A lower bound worked in full for triplet SH⁺ at 2.3 Å, (4e, 4o)

The bond is stretched from 1.38 to 2.3 Å. H is the Coulomb Hamiltonian of 4 electrons in the 4 natural orbitals of a ³A₂ CASSCF/cc-pVDZ solution, with 6 inner orbitals (4 a₁, 1 b₁, 1 b₂) kept full.

Orbitals (C2v labels; main atomic weights):
1 (a₁): σ; S 3p 64%, H 1s 36%
2 (b₁), 3 (b₂): S 3pπ
4 (a₁): σ*; H 1s 62%, S 3p 35%

With E_pq = Σ_σ a†_pσ a_qσ, and leaving out the constant energy of the nuclei and inner orbitals, H = Σ h_pq E_pq + ½ Σ (pq|rs)(E_pq E_rs − δ_qr E_ps). The integrals below, rounded to whole millihartrees (mEh), define this finite model, whose lower bounds say nothing about the continuum. Those not related to them by permutation symmetry are zero.
h₁₁ = −1814, h₂₂ = −1940, h₃₃ = −1940, h₄₄ = −1585, h₁₄ = −261
(11|11) = 409, (22|22) = 513, (33|33) = 513, (44|44) = 452, (11|22) = 359, (11|33) = 359, (11|44) = 413, (22|33) = 455, (22|44) = 328, (33|44) = 328
(12|12) = 17, (13|13) = 17, (14|14) = 163, (23|23) = 29, (24|24) = 14, (34|34) = 14
(11|14) = 1, (12|24) = 14, (13|34) = 14, (14|22) = 118, (14|33) = 118, (14|44) = −58

Enclose its lowest triplet energy E by a trial state and a certificate short enough to check.

Energy bounds are rounded outwards (lower ones down, upper ones up), and floors on eigenvalues and the certificate's constant are rounded down. Gaps come from the printed energies.

The determinant Φ with occupations |2110⟩ and parallel open spins has E₀ = 2h₁₁ + h₂₂ + h₃₃ + (11|11) + 2(11|22) + 2(11|33) + (22|33) − (12|12) − (13|13) − (23|23) = −5271. These orthogonal functions have its spin:
E₄₁²Φ/2, with coupling to Φ (14|14) = 163, lies −2h₁₁ + 2h₄₄ − (11|11) + (44|44) − 2(11|22) − 2(11|33) + 2(22|44) + 2(33|44) + (12|12) + (13|13) − (24|24) − (34|34) = 383 above it
E₂₁E₄₂Φ, with squared norm 2 and coupling to Φ −h₁₄ − (11|14) + 2(12|24) + (13|34) − (14|22) − (14|33) = 66
E₄₃E₃₁Φ, with squared norm 2 and coupling to Φ h₁₄ + (11|14) + (13|34) + (14|22) + (14|33) = −10
On Φ and these, H − E₀ has the lower triangle [0; 163, 383; 66, 69, 251; −10, −125, −161, 239]. The coefficients 1, −0.38, −0.17, −0.17 give E ≤ −5271 − 89.9948/1.26 ≤ −5342.42. Full CI, which is numerically exact, gives E ≤ −5342.424, so the correlation energy E₀ − E is 71.424 mEh.

On 4 electrons, H is a sum over pairs of K = (h + h′)/3 + v, where h and h′ act on the pair's two electrons and v is their repulsion. A triplet has on average 2 singlet and 4 triplet pairs. Each costs at least K's lowest eigenvalue for its spin (the D condition). The normalized pair 11 has 2×(−1814)/3 + 409 = −800.3, and 12 has (−1814 − 1940)/3 + 359 ± 17. Here are K's blocks, as rounded lower triangles, each with a floor on its eigenvalues that was proved by exact elimination.
Singlet 11, 14, 22, 33, 44: [−800.3; −121.6, −557.0; 17.0, 19.8, −780.3; 17.0, 19.8, 29.0, −780.3; 163.0, −205.1, 14.0, 14.0, −604.7] ≥ −894.0
Singlet 12, 24: [−875.3; 45.0, −833.0] ≥ −903.9
Singlet 13, 34: [−875.3; 45.0, −833.0] ≥ −903.9
Singlet 23: at least −809.4
Triplet 12, 24: [−909.3; −17.0, −861.0] ≥ −914.8
Triplet 13, 34: [−909.3; −17.0, −861.0] ≥ −914.8
Triplet 14: −883.0
Triplet 23: at least −867.4
So E ≥ −2×903.9 − 4×914.8 = −5467.0, a gap of 174% of the correlation energy.

Holes give the Q condition. The full shell has the Fock elements F₁₁ = −1814 + 409 + 2×359 − 17 + 2×359 − 17 + 2×413 − 163 = 660, F₂₂ = −1940 + 513 + 2×359 − 17 + 2×455 − 29 + 2×328 − 14 = 797, F₃₃ = −1940 + 513 + 2×359 − 17 + 2×455 − 29 + 2×328 − 14 = 797, F₄₄ = −1585 + 452 + 2×413 − 163 + 2×328 − 14 + 2×328 − 14 = 814 and F₁₄ = 126, and the energy tr(h + F) = −4211. Its 4 holes have −F for h and the same repulsion, and form 2 singlet and 4 triplet pairs.
Singlet 11, 14, 22, 33, 44: [−31.0; −58.0, 84.7; 17.0, 19.8, −18.3; 17.0, 19.8, 29.0, −18.3; 163.0, −141.4, 14.0, 14.0, −90.7] ≥ −245.4
Singlet 12, 24: [−109.7; 90.0, −195.0] ≥ −252.0
Singlet 13, 34: [−109.7; 90.0, −195.0] ≥ −252.0
Singlet 23: at least −47.4
Triplet 12, 24: [−143.7; −62.0, −223.0] ≥ −257.0
Triplet 13, 34: [−143.7; −62.0, −223.0] ≥ −257.0
Triplet 14: at least −241.4
Triplet 23: at least −105.4
So E ≥ −4211 − 2×252.0 − 4×257.0 = −5743.0, a gap of 561%.

Subtracting squares first does better. Let γ_pq = ⟨E_pq⟩ and Γ_pq,rs = Σ_στ ⟨a†_pσ a†_qτ a_sτ a_rσ⟩ = Γ_qp,sr = Γ_rs,pq in a real state, so that ⟨H⟩ = Σ h_pq γ_pq + ½ Σ (pr|qs) Γ_pq,rs. ‖B‖² is ⟨B†B⟩ summed over any spin components, P†_pq = a†_p↑a†_q↓ + a†_q↑a†_p↓ (one term if p = q), and σ_pq = a†_p σ a_q with Pauli's matrices.
s₁ = ‖P†₁₁ − 0.84P†₁₄ + 0.43P†₄₄‖² = 2.5961 − 1.7056γ₁₁ − 0.8905γ₄₄ + 2.4024γ₁₄ + 0.5Γ₁₁,₁₁ + 0.7056Γ₁₄,₁₄ + 0.7056Γ₁₄,₄₁ + 0.09245Γ₄₄,₄₄ − 1.68Γ₁₁,₁₄ + 0.43Γ₁₁,₄₄ − 0.7224Γ₁₄,₄₄
s₂ = ‖σ₁₄ − 0.37σ₄₁ − 0.13σ₂₂ − 0.13σ₃₃‖² = 0.4107γ₁₁ + 0.0507γ₂₂ + 0.0507γ₃₃ + 3γ₄₄ − 2.2738Γ₁₄,₁₄ − 1.1369Γ₁₄,₄₁ − 0.0507Γ₂₂,₂₂ − 0.0338Γ₂₃,₂₃ − 0.0676Γ₂₃,₃₂ − 0.0507Γ₃₃,₃₃ + 2.22Γ₁₁,₄₄ + 0.3276Γ₁₂,₂₄ + 0.1638Γ₁₂,₄₂ + 0.3276Γ₁₃,₃₄ + 0.1638Γ₁₃,₄₃
s₃ = ‖E₄₄ + 0.99E₁₁ − 0.99E₂₂ − 0.99E₃₃‖² = 0.9801γ₁₁ + 0.9801γ₂₂ + 0.9801γ₃₃ + γ₄₄ + 0.9801Γ₁₁,₁₁ − 1.9602Γ₁₂,₁₂ − 1.9602Γ₁₃,₁₃ + 1.98Γ₁₄,₁₄ + 0.9801Γ₂₂,₂₂ + 1.9602Γ₂₃,₂₃ − 1.98Γ₂₄,₂₄ + 0.9801Γ₃₃,₃₃ − 1.98Γ₃₄,₃₄ + Γ₄₄,₄₄
s₄ = ‖P†₃₃ + 0.17P†₁₁‖² = 1.0289 − 0.0289γ₁₁ − γ₃₃ + 0.01445Γ₁₁,₁₁ + 0.5Γ₃₃,₃₃ + 0.17Γ₁₁,₃₃
s₅ = ‖P†₂₂ + 0.17P†₁₁‖² = 1.0289 − 0.0289γ₁₁ − γ₂₂ + 0.01445Γ₁₁,₁₁ + 0.5Γ₂₂,₂₂ + 0.17Γ₁₁,₂₂
s₆ = ‖P†₁₂ + 0.46P†₂₄‖² = 2.4232 − γ₁₁ − 1.2116γ₂₂ − 0.2116γ₄₄ − 0.92γ₁₄ + Γ₁₂,₁₂ + Γ₁₂,₂₁ + 0.2116Γ₂₄,₂₄ + 0.2116Γ₂₄,₄₂ + 0.92Γ₁₂,₂₄ + 0.92Γ₁₂,₄₂
s₇ = ‖P†₁₃ + 0.46P†₃₄‖² = 2.4232 − γ₁₁ − 1.2116γ₃₃ − 0.2116γ₄₄ − 0.92γ₁₄ + Γ₁₃,₁₃ + Γ₁₃,₃₁ + 0.2116Γ₃₄,₃₄ + 0.2116Γ₃₄,₄₃ + 0.92Γ₁₃,₃₄ + 0.92Γ₁₃,₄₃

In ⟨H⟩ − 56s₁ − 31s₂ − 7s₃ − 53.6s₄ − 53.6s₅ − 10.8s₆ − 10.8s₇, these coefficients change:
constant: −2.5961×56 − 1.0289×53.6 − 1.0289×53.6 − 2.4232×10.8 − 2.4232×10.8 ≥ −308.03
γ₁₁: −1814 + 1.7056×56 − 0.4107×31 − 0.9801×7 + 0.0289×53.6 + 0.0289×53.6 + 10.8 + 10.8 ≈ −1713.38
γ₂₂: −1940 − 0.0507×31 − 0.9801×7 + 53.6 + 1.2116×10.8 ≈ −1881.75
γ₃₃: −1940 − 0.0507×31 − 0.9801×7 + 53.6 + 1.2116×10.8 ≈ −1881.75
γ₄₄: −1585 + 0.8905×56 − 3×31 − 7 + 0.2116×10.8 + 0.2116×10.8 ≈ −1630.56
γ₁₄: −522 − 2.4024×56 + 0.92×10.8 + 0.92×10.8 ≈ −636.66
Γ₁₁,₁₁: 204.5 − 0.5×56 − 0.9801×7 − 0.01445×53.6 − 0.01445×53.6 ≈ 168.09
Γ₁₂,₁₂: 359 + 1.9602×7 − 10.8 ≈ 361.92
Γ₁₂,₂₁: 17 − 10.8 = 6.2
Γ₁₃,₁₃: 359 + 1.9602×7 − 10.8 ≈ 361.92
Γ₁₃,₃₁: 17 − 10.8 = 6.2
Γ₁₄,₁₄: 413 − 0.7056×56 + 2.2738×31 − 1.98×7 ≈ 430.11
Γ₁₄,₄₁: 163 − 0.7056×56 + 1.1369×31 ≈ 158.73
Γ₂₂,₂₂: 256.5 + 0.0507×31 − 0.9801×7 − 0.5×53.6 ≈ 224.41
Γ₂₃,₂₃: 455 + 0.0338×31 − 1.9602×7 ≈ 442.33
Γ₂₃,₃₂: 29 + 0.0676×31 ≈ 31.1
Γ₂₄,₂₄: 328 + 1.98×7 − 0.2116×10.8 ≈ 339.57
Γ₂₄,₄₂: 14 − 0.2116×10.8 ≈ 11.71
Γ₃₃,₃₃: 256.5 + 0.0507×31 − 0.9801×7 − 0.5×53.6 ≈ 224.41
Γ₃₄,₃₄: 328 + 1.98×7 − 0.2116×10.8 ≈ 339.57
Γ₃₄,₄₃: 14 − 0.2116×10.8 ≈ 11.71
Γ₄₄,₄₄: 226 − 0.09245×56 − 7 ≈ 213.82
Γ₁₁,₁₄: 2 + 1.68×56 = 96.08
Γ₁₁,₂₂: 17 − 0.17×53.6 ≈ 7.89
Γ₁₁,₃₃: 17 − 0.17×53.6 ≈ 7.89
Γ₁₁,₄₄: 163 − 0.43×56 − 2.22×31 = 70.1
Γ₁₂,₂₄: 28 − 0.3276×31 − 0.92×10.8 ≈ 7.91
Γ₁₂,₄₂: 236 − 0.1638×31 − 0.92×10.8 ≈ 220.99
Γ₁₃,₃₄: 28 − 0.3276×31 − 0.92×10.8 ≈ 7.91
Γ₁₃,₄₃: 236 − 0.1638×31 − 0.92×10.8 ≈ 220.99
Γ₁₄,₄₄: −116 + 0.7224×56 ≈ −75.55
Sharing each, unrounded, among its equal moments gives new integrals, and a new K.
Singlet 11, 14, 22, 33, 44: [−806.07; −82.12, −525.80; 7.89, 19.80, −805.68; 7.89, 19.80, 29.00, −805.68; 70.10, −203.48, 14.00, 14.00, −659.40] ≥ −834.82
Singlet 12, 24: [−830.25; 8.34, −819.48] ≥ −834.80
Singlet 13, 34: [−830.25; 8.34, −819.48] ≥ −834.80
Singlet 23: at least −781.08
Triplet 12, 24: [−842.65; −0.43, −842.91] ≥ −843.23
Triplet 13, 34: [−842.65; −0.43, −842.91] ≥ −843.23
Triplet 14: at least −843.27
Triplet 23: at least −843.27
So E ≥ −308.03 − 2×834.82 − 4×843.27 = −5350.75, a gap of 12%, and with the short trial state −5350.75 ≤ E ≤ −5342.42.

What each square buys, with the weights optimized afresh each time:
square | E ≥ with those up to it | E ≥ with all but it
s₁ | −5386.6 | −5427.2
s₂ | −5374.0 | −5366.5
s₃ | −5361.2 | −5371.0
s₄ | −5361.2 | −5361.1
s₅ | −5358.8 | −5361.1
s₆ | −5357.1 | −5357.1
s₇ | −5348.4 | −5357.1

A semidefinite program over all squares of aa, a†a† and a†a (DQG) certifies −5347.52 (a gap of 7.1%, in 0.02 s). Adding T1 and T2′, the sums of two squares of cubic operators whose three-electron terms cancel, gives −5342.425 (exact but for rounding).